Moment hierarchy for the spin-1/2 Heisenberg model on a modulated body-centred cubic lattice, J = (1, 0.8, −0.4)

Spins 1/2 sit on an infinite body-centred cubic lattice with a periodic pattern of couplings. Its 3D cell has four sites (A1 to A4), and A2(0,1,0) is A2 shifted by (0,1,0) cells. Each cell's 16 bonds form three symmetry classes:
class 1, J₁ = 1: A1–A2, A1–A3, A2–A4, A3–A4 (making squares)
class 2, J₂ = 0.8: A1–A2(0,1,0), A1–A3(1,1,1), A2–A4(1,1,1), A3–A4(0,1,0) (making squares)
class 3, J₃ = −0.4: A1–A2(−1,0,0), A1–A2(0,1,1), A1–A3(0,0,1), A1–A3(0,1,1), A2–A4(1,0,0), A2–A4(1,1,0), A3–A4(0,0,−1), A3–A4(1,1,0) (making sheets)
H = Σ J Sᵢ·Sⱼ counts each bond once, with ħ = 1. Bound the ground-state energy per site, e.

Bounds and proved ranges are rounded outwards (lower ends down, upper ends up), and a tiny safety margin can shift even round values. Gaps and percentages come from the printed numbers.

Let c₁, c₂, c₃ be the means of ⟨S·S⟩ over each class. Then e = c₁ + 0.8 c₂ − 0.8 c₃. Adding angular momenta shows −c₃ ≥ −1/4 on a bond, 2c₁ + c₂ ≥ −5/4 on a three-arm star (A1, A2, A3, A2(0,1,0)) and 2c₁ + 2c₂ ≥ −3/2 on a four-arm star (A1, A2, A3, A2(0,1,0), A3(1,1,1)). Multiplying by 0.8, 0.2 and 0.3 and summing gives e ≥ −0.9000.

Any state bounds e from above. These repeat a unit along the given cell vectors, perhaps with commuting or disjoint gates on top, so that interval arithmetic can evaluate them on the infinite lattice.
optimized unit | repeated by | e ≤
eight unentangled spins | (1,1,1) (1,0,−1) (0,1,0) | −0.65 + 10⁻⁶
eight spins with 32 commuting gates exp(−iθSᶻSᶻ), one a bond, in local axes | (1,1,1) (1,0,−1) (0,1,0) | −0.7390
two 12-site clusters | (2,2,0) (1,0,1) (0,1,2) | −0.7214
one 16-site cluster joined by four 4-site gates | (1,2,1) (1,1,−1) (1,0,1) | −0.7455

The matrix ⟨P†Q⟩ over any list of operators is positive semidefinite in every state. A ground state averaged over symmetries keeps its energy, so entries can be equated under translations and 8 point operations, and many vanish or coincide by spin symmetries and time reversal. Optimizing over the remaining entries, or moments, is a semidefinite program, whose dual certificate is verified in interval arithmetic. The list is centred on A1, with 1 included, and reach is the sum of an operator's sites' distances from the centre, in bonds. For example, with A1, A2, A2(0,1,0) as sites 0 to 2, the matrix's real part, summed over components, includes
P \ Q | S₀ | S₁ | S₂ | iS₀×S₁ | iS₀×S₂
S₀ | 3/4 | c₁ | c₂ | −c₁ | −c₂
S₁ | c₁ | 3/4 | ⟨S₁·S₂⟩ | c₁ | 0
S₂ | c₂ | ⟨S₁·S₂⟩ | 3/4 | 0 | c₂
iS₀×S₁ | −c₁ | c₁ | 0 | 3/8 − (1/2)c₁ | (1/2)⟨S₁·S₂⟩
iS₀×S₂ | −c₂ | 0 | c₂ | (1/2)⟨S₁·S₂⟩ | 3/8 − (1/2)c₂

rung | operators added (how many) | moments | e ≥ | relative gap to −0.7455 | uncertified c₁, c₂, c₃ | seconds
1 | Sᵢ to reach 1 (9) | 13 | −1.9501 | 162% | −0.750, −0.750, 0.750 | <0.1
2 | Sᵢ to reach 2 (35) | 61 | −1.9501 | 162% | −0.750, −0.750, 0.750 | <0.1
3 | Sᵢ·Sⱼ on bonds to reach 1 (8) | 61 | −0.9029 | 21% | −0.504, −0.456, 0.043 | <0.1
4 | Sᵢ×Sⱼ on bonds to reach 1 (8) | 61 | −0.8239 | 11% | −0.371, −0.337, 0.229 | <0.1
5 | rank-2 SᵢSⱼ on bonds to reach 1 (8) | 61 | −0.8239 | 11% | −0.371, −0.337, 0.229 | <0.1
6 | products of spins two steps apart to reach 2 (162) | 1107 | −0.7877 | 5.7% | −0.362, −0.322, 0.209 | 1
7 | three-spin products to reach 2 (112) | 1107 | −0.7877 | 5.7% | −0.362, −0.323, 0.209 | 2
8 | Sᵢ·Sⱼ on bonds to reach 3 (64); Sᵢ×Sⱼ on bonds to reach 3 (64) | 3921 | −0.7790 | 4.5% | −0.355, −0.317, 0.213 | 25
Rank 2 is the symmetric traceless part of the tensor product, and pairs two steps apart get all three products. Three-spin products live on connected triples, as Sᵢ(Sⱼ·Sₖ) and Sᵢ·(Sⱼ×Sₖ). The levels of a two-arm star require 2c₁ ≥ −1, but rungs 1, 2 and 3 have −1.500, −1.500 and −1.008. Rung 4 has −0.742.

Starting from rung 7's −0.7877, each group of operators is either dropped or extended by one shell, and the extensions' gains were used to choose rung 8:
operators | e ≥ if dropped | next reach (how many) | moments | e ≥ if extended
Sᵢ | −0.7877 | not run | – | –
Sᵢ·Sⱼ on bonds | −0.7877 | 3 (64) | 2129 | −0.7865
Sᵢ×Sⱼ on bonds | −0.7877 | 3 (64) | 3067 | −0.7790
rank-2 SᵢSⱼ on bonds | −0.7877 | not run | – | –
products of spins two steps apart | −0.8142 | not run | – | –
three-spin products | −0.7877 | not run | – | –
Dropping products of spins two steps apart costs most, 0.0265 or 63% of that rung's gap. Of the extensions that were run, that of Sᵢ×Sⱼ on bonds gains most, 0.0087 or 21% of that rung's gap. Adding Sᵢ·Sⱼ on bonds gained 1.0472 at first, but none of that is lost by dropping them now.

Rung 8 raises the −0.9000 worked out above to −0.7790, with a separate certificate that isn't printed. So −0.7790 ≤ e ≤ −0.7455, which is 0.0955 to 0.1290 below the unentangled state's −0.65. Quantum Monte Carlo on 864 sites at temperature 1/40 gives an uncertified −0.7506 ± 0.0002, 85% of the way from the lower bound to the upper. Minimizing and maximizing a mean under rung 7 and e ≤ −0.7455 bounds it too.
symmetry-averaged mean | rung 8, uncertified | best trial state | proved range
c₁ | −0.355 | −0.338 | −0.439 to −0.259
c₂ | −0.317 | −0.302 | −0.410 to −0.208
c₃ | 0.213 | 0.208 | 0.119 to 0.247
S·S on A1–A4 (2 steps) | 0.238 | not run | ≥ 0.122
S·S on A1–A4(0,1,0) (2 steps) | 0.232 | not run | ≥ 0.151
S·S on A1–A2(0,0,1) (3 steps) | 0.227 | not run | ≥ 0.034
S·S on A1–A2(0,0,−1) (3 steps) | 0.223 | not run | not run
S·S on A1–A1(1,0,1) (4 steps) | 0.246 | not run | not run

At other values of the spin S, rung 7 and a state with commuting gates, its repeating unit and angles chosen afresh for each row, give these bounds, beside the rung's uncertified means, all divided by S²:
S | e/S² ≥ | e/S² ≤ | relative gap | c₁ | c₂ | c₃ | S·S on A1–A4
1 | −2.8479 | −2.7673 | 2.9% | −1.20 | −1.14 | 0.93 | 0.97
3/2 | −2.7585 | −2.7093 | 1.8% | −1.12 | −1.09 | 0.95 | 0.98
2 | −2.7163 | −2.6811 | 1.3% | −1.09 | −1.07 | 0.97 | 0.99
5/2 | −2.6917 | −2.6645 | 1.0% | −1.07 | −1.05 | 0.97 | 0.99
3 | −2.6757 | −2.6536 | 0.83% | −1.06 | −1.04 | 0.98 | 0.99